The best shape of cluster for the extended Hubbard model on a two-dimensional net with four-rings, 10-rings and four sites per cell at n = 1

Spin-½ electrons move on an infinite two-dimensional lattice with sites A, B, C and D in each cell. Each cell's bonds, with the far end's cell offset in brackets, are of three types:
  α: A–D, C–D, A–D(0,1), C–D(0,1)
  β: B–D
  γ: B–B(1,1)
Coordination numbers are 2 for A and C, 3 for B, and 5 for D.

  H = Σ_bonds [−t T_ij + V q_i q_j] + Σ_sites (U/2) q_i²,

with T_ij = Σ_σ (c†_iσ c_jσ + h.c.) and q_i = n_i − 1. Here t = 1, V = −0.5 and U = 6. There is n = 1 electron per site, and e is the ground-state energy per site.

Which of these clusters of five sites gives the highest lower bound on e? Sites are named by position, so B10 is site B of cell (1,0).
  (a) A00 B00 D00 B11 B22
  (b) B00 A10 B11 D11 B22
  (c) A00 B00 D00 D01 B11
  (d) A00 B00 D00 B11 D11
  (e) A00 B00 C00 D00 B11

Bounds are rounded outwards (lower ones down, upper ones up). Gaps come from the printed numbers.

Averaging a ground state over the lattice's symmetries keeps its energy and gives equivalent terms equal means. The equivalent sites are A ~ C. So if a cluster operator h has the same total coefficient, for each type of term, as one cell of H, then 4e = ⟨h⟩, which is at least the lowest level λ of h over all sectors of particle number and Sᶻ. Particle–hole symmetry makes a chemical potential unnecessary. A cluster's means refer to the lowest state of h, or to a mixture if there are several. A cell has four α bonds, one β bond and one γ bond, so with the sites numbered as listed, equal weights are:
cluster | bonds | shape | weight of a bond (α, β, γ) | of a site (A, B, D)
(a) | α 13, β 23, γ 24 45 | path | 4, 1, 1/2 | 2, 1/3, 1
(b) | α 24, β 34, γ 13 35 | tree | 4, 1, 1/2 | 2, 1/3, 1
(c) | α 13 14, β 23, γ 25 | path | 2, 1, 1 | 2, 1/2, 1/2
(d) | α 13, β 23 45, γ 24 | path | 4, 1/2, 1 | 2, 1/2, 1/2
(e) | α 14 34, β 24, γ 25 | tree | 2, 1, 1 | 1, 1/2, 1

Upper bounds come from trial states. Uncorrelated sites, filled at random so as to minimize just the on-site terms, have energy 0. A Hartree–Fock state in a doubled cell (local spins up to 0.46, hardly any net spin) gives e ≤ −0.4314. Separate strips holding 11/12 of the bonds, in matrix-product states of bond dimension 120, give e ≤ −0.4567. A gap is the distance from a lower bound to −0.4567, relative to the energy 0.4567 gained over the uncorrelated sites.

N lists the particle numbers in one optimal mixture, with uncertified probabilities.
cluster | equal weights | optimized weights | gap | N | seconds
(a) | −1.2399 | −1.2242 | 168% | 4 (0.015), 5 (0.971), 6 (0.014) | <0.1
(b) | −1.2391 | −1.2151 | 166% | 5 | <0.1
(c) | −0.9465 | −0.9212 | 102% | 5 | 0.1
(d) | −1.3995 | −1.3113 | 187% | 4 (0.11), 5 (0.78), 6 (0.11) | 0.1
(e) | −0.9599 | −0.9552 | 109% | 5 | <0.1

Cluster (c) is best either way. Reweighting helps (d) most, by 0.0882.

The weights of (d) round to
  h = −4 T_13 − 0.82 T_23 − 0.18 T_45 − T_24 + 6 q_1² + 1.87 q_2² + 1.13 q_4² + 3 q_3² − 2 q_1 q_3 − 0.39 q_2 q_3 − 0.11 q_4 q_5 − 0.5 q_2 q_4.
With 0, 1, 2, … electrons the lowest levels are about 9.00, 2.31, −2.04, −3.99, −5.245, −5.245, −5.245, −3.99, −2.04, 2.31, 9.00. The proved minimum gives e ≥ −5.2454/4 ≥ −1.3114. A separate certificate, not shown, has less rounded coefficients, and its own minimum over all particle numbers gives −1.3113.

The weights of (e) round to
  h = −4(T_14 + T_34)/2 − T_24 − T_25 + 6(q_1² + q_3²)/2 + 3.22 q_2² − 0.22 q_5² + 3 q_4² − 2(q_1 q_4 + q_3 q_4)/2 − 0.5 q_2 q_4 − 0.5 q_2 q_5.
The levels are about 9.00, 4.62, 0.77, −1.78, −3.43, −3.821, −3.43, −1.78, 0.77, 4.62, 9.00. The proved minimum gives e ≥ −3.8206/4 ≥ −0.9552.

For (c), h is the sum over rows of the coefficient times the average of the operators.
operators | equal share | mean at equal shares (uncertified) | optimized coefficient, rounded
T_ij on α bonds, total −4:
  T_13 | 1/2 | 0.97 | −2.11
  T_14 | 1/2 | 1.18 | −1.89
q_i² on B, total 3:
  q_2² | 1/2 | 0.23 | 2.53
  q_5² | 1/2 | 0.16 | 0.47
q_i² on D, total 3:
  q_3² | 1/2 | 0.22 | 3.03
  q_4² | 1/2 | 0.17 | −0.03
q_i q_j on α bonds, total −2:
  q_1 q_3 | 1/2 | −0.08 | 0.09
  q_1 q_4 | 1/2 | −0.11 | −2.09
The terms that leave no choice add −T_23 − T_25 + 6 q_1² − 0.5 q_2 q_3 − 0.5 q_2 q_5.
The levels are about 9.00, 3.09, −0.48, −2.57, −3.56, −3.685, −3.56, −2.57, −0.48, 3.09, 9.00. The proved minimum gives e ≥ −3.6847/4 ≥ −0.9212. Equal weights let ⟨T_14⟩ exceed ⟨T_13⟩ by 0.21, and the optimum brings both to about 1.09.

The gap 0.4645 of (c) splits among the terms of H by the difference of their uncertified means:
term | coefficient per site | mean in the bound | in the best trial state | part of the gap
T_ij on α bonds | −1 | 1.0920 | 0.5739 | 0.518
T_ij on β bonds | −0.25 | 0.5913 | 0.5389 | 0.013
T_ij on γ bonds | −0.25 | 1.4139 | 0.4517 | 0.241
q_i² on A and C | 1.5 | 0.2016 | 0.0848 | −0.175
q_i² on B | 0.75 | 0.2046 | 0.1056 | −0.074
q_i² on D | 0.75 | 0.1931 | 0.1792 | −0.010
q_i q_j on α bonds | −0.5 | −0.0965 | −0.0327 | −0.032
q_i q_j on β bonds | −0.125 | −0.0306 | −0.0304 | −0.00003
q_i q_j on γ bonds | −0.125 | −0.1547 | −0.0304 | −0.016

Two shapes can share H, each adding its own λ. Pairing (c) with (b) gives −0.8732, with (a) −0.8966 and with (e) −0.9068, and pairing it with (d) gains nothing at this precision.

Result: −0.8732 ≤ e ≤ −0.4567, a gap of 91%. The lower bound comes from pairing (c) with (b), by a separate certificate that is not shown. The best mean-field energy found, −0.4314, is too high by 0.0253 to 0.4418.

With U and V set to zero, the optimized bounds become (a) −2.4106, (b) −2.4061, (c) −2.0500, (d) −2.5416 and (e) −1.9785, so now (e) is best.